Casimir bounds for a Heisenberg magnet on the infinite square lattice with pendant sites

Site i has spin sᵢ and spin vector Sᵢ (ħ = 1), for which its name also stands. Letters name the sites of a cell, subscripts give the cell's coordinates, and H is the sum of h over all translations. Enclose the ground-state energy per cell, e₀, for
  (a) h = a₀₀·a₁₀ + a₀₀·a₀₁ + a₀₀·b₀₀, with spin 1 on site a; 1/2 on site b
  (b) h = a₀₀·a₁₀ + a₀₀·a₀₁ + 2a₀₀·b₀₀, with spin 2 on site a; 3/2 on site b
  (c) h = 3a₀₀·a₁₀ + 3a₀₀·a₀₁ + a₀₀·b₀₀, with spin 1 on site a; 1/2 on site b
  (d) h = 2a₀₀·a₁₀ + 2a₀₀·a₀₁ + a₀₀·b₀₀, with all spins 1

(a) Giving each term its own lowest eigenvalue, e₀ ≥ −5. Larger blocks can do better, and the addition of angular momenta solves some of them. Translates of a term count as the same term.

If the spins of two groups of sites add up to p ≥ q, the scalar product of their spin vectors is at least −q(p + 1). Allowing stars (a site with some of its neighbours), write h as the sum of the left sides in
  (1/2)a₀₀·b₀₀ ≥ −(1/2)·(1/2)·2 = −1/2
  (1/2)a₁₁·(a₁₀ + a₀₁ + b₁₁ + a₂₁ + a₁₂) ≥ −(1/2)·1·(11/2) = −11/4
The shared terms add up: 1/2 + 1/2 = 1 for a₀₀·b₀₀; (1/2)·2 = 1 for a₀₀·a₀₁, a₀₀·a₁₀. So e₀ ≥ −13/4 = −3.25. Allowing bipartite blocks (two groups with every bond between them) gains nothing.

For an upper bound, take the state, repeated under the translations (x, y) with x + y even, with
  a₀₀ᶻ = 1, a₁₀ᶻ = −1, b₀₀ᶻ = −1/2, b₁₀ᶻ = 1/2
A bond between separate factors of the state gives ⟨Sᵢᶻ⟩⟨Sⱼᶻ⟩. Two cells give e₀ ≤ [−1 − 1 − 1/2 − 1 − 1 + (−1)·(1/2)]/2 = −5/2 = −2.5.

Hence −3.25 ≤ e₀ ≤ −2.5, a gap of 30% of the trial energy's depth below the spectrum's mean (at 0).

(b) Term by term, e₀ ≥ −21.

Allowing stars, write h as the sum of the left sides in
  (3/2)a₀₀·b₀₀ ≥ −(3/2)·(3/2)·3 = −27/4
  (1/2)a₁₁·(a₁₀ + a₀₁ + b₁₁ + a₂₁ + a₁₂) ≥ −(1/2)·2·(21/2) = −21/2
Here 3/2 + 1/2 = 2 for a₀₀·b₀₀; (1/2)·2 = 1 for a₀₀·a₀₁, a₀₀·a₁₀. So e₀ ≥ −69/4 = −17.25. Allowing bipartite blocks gains nothing.

For an upper bound, take the state, repeated under the translations (x, y) with x + y even, with
  a₀₀ᶻ = 2, a₁₀ᶻ = −2, b₀₀ᶻ = −3/2, b₁₀ᶻ = 3/2
Two cells give e₀ ≤ [2·(−2) + 2·(−2) + 2·2·(−3/2) + (−2)·2 + (−2)·2 + 2·(−2)·(3/2)]/2 = −14.

Hence −17.25 ≤ e₀ ≤ −14, a gap of 23% of the trial energy's depth below the spectrum's mean (at 0).

(c) Term by term, e₀ ≥ −13.

Allowing stars, write h as the sum of the left sides in
  (1/2)a₁₁·(a₁₀ + a₀₁ + a₂₁ + a₁₂) ≥ −(1/2)·1·5 = −5/2
  a₁₁·(a₁₀ + a₀₁ + b₁₁ + a₂₁ + a₁₂) ≥ −1·(11/2) = −11/2
Here (1/2)·2 + 1·2 = 3 for a₀₀·a₀₁, a₀₀·a₁₀. So e₀ ≥ −8. Allowing bipartite blocks gains nothing.

For an upper bound, take the state, repeated under the translations (x, y) with x + y even, with
  a₀₀ᶻ = −1, a₁₀ᶻ = 1, b₀₀ᶻ = 1/2, b₁₀ᶻ = −1/2
Two cells give e₀ ≤ [3·(−1) + 3·(−1) + (−1)·(1/2) + 3·(−1) + 3·(−1) − 1/2]/2 = −13/2 = −6.5.

Hence −8 ≤ e₀ ≤ −6.5, a gap of 23% of the trial energy's depth below the spectrum's mean (at 0).

(d) Term by term, e₀ ≥ −10.

Allowing stars, write h as the sum of the left sides in
  a₁₁·(a₁₀ + a₀₁ + b₁₁ + a₂₁ + a₁₂) ≥ −1·6 = −6
Here 1·2 = 2 for a₀₀·a₀₁, a₀₀·a₁₀. So e₀ ≥ −6. Allowing bipartite blocks gains nothing.

For an upper bound, take the state, repeated under the translations (x, y) with x + y even, with
  a₀₀ᶻ = b₁₀ᶻ = 1, a₁₀ᶻ = b₀₀ᶻ = −1
Two cells give e₀ ≤ [2·(−1) + 2·(−1) − 1 + 2·(−1) + 2·(−1) − 1]/2 = −5.

Hence −6 ≤ e₀ ≤ −5, a gap of 20% of the trial energy's depth below the spectrum's mean (at 0).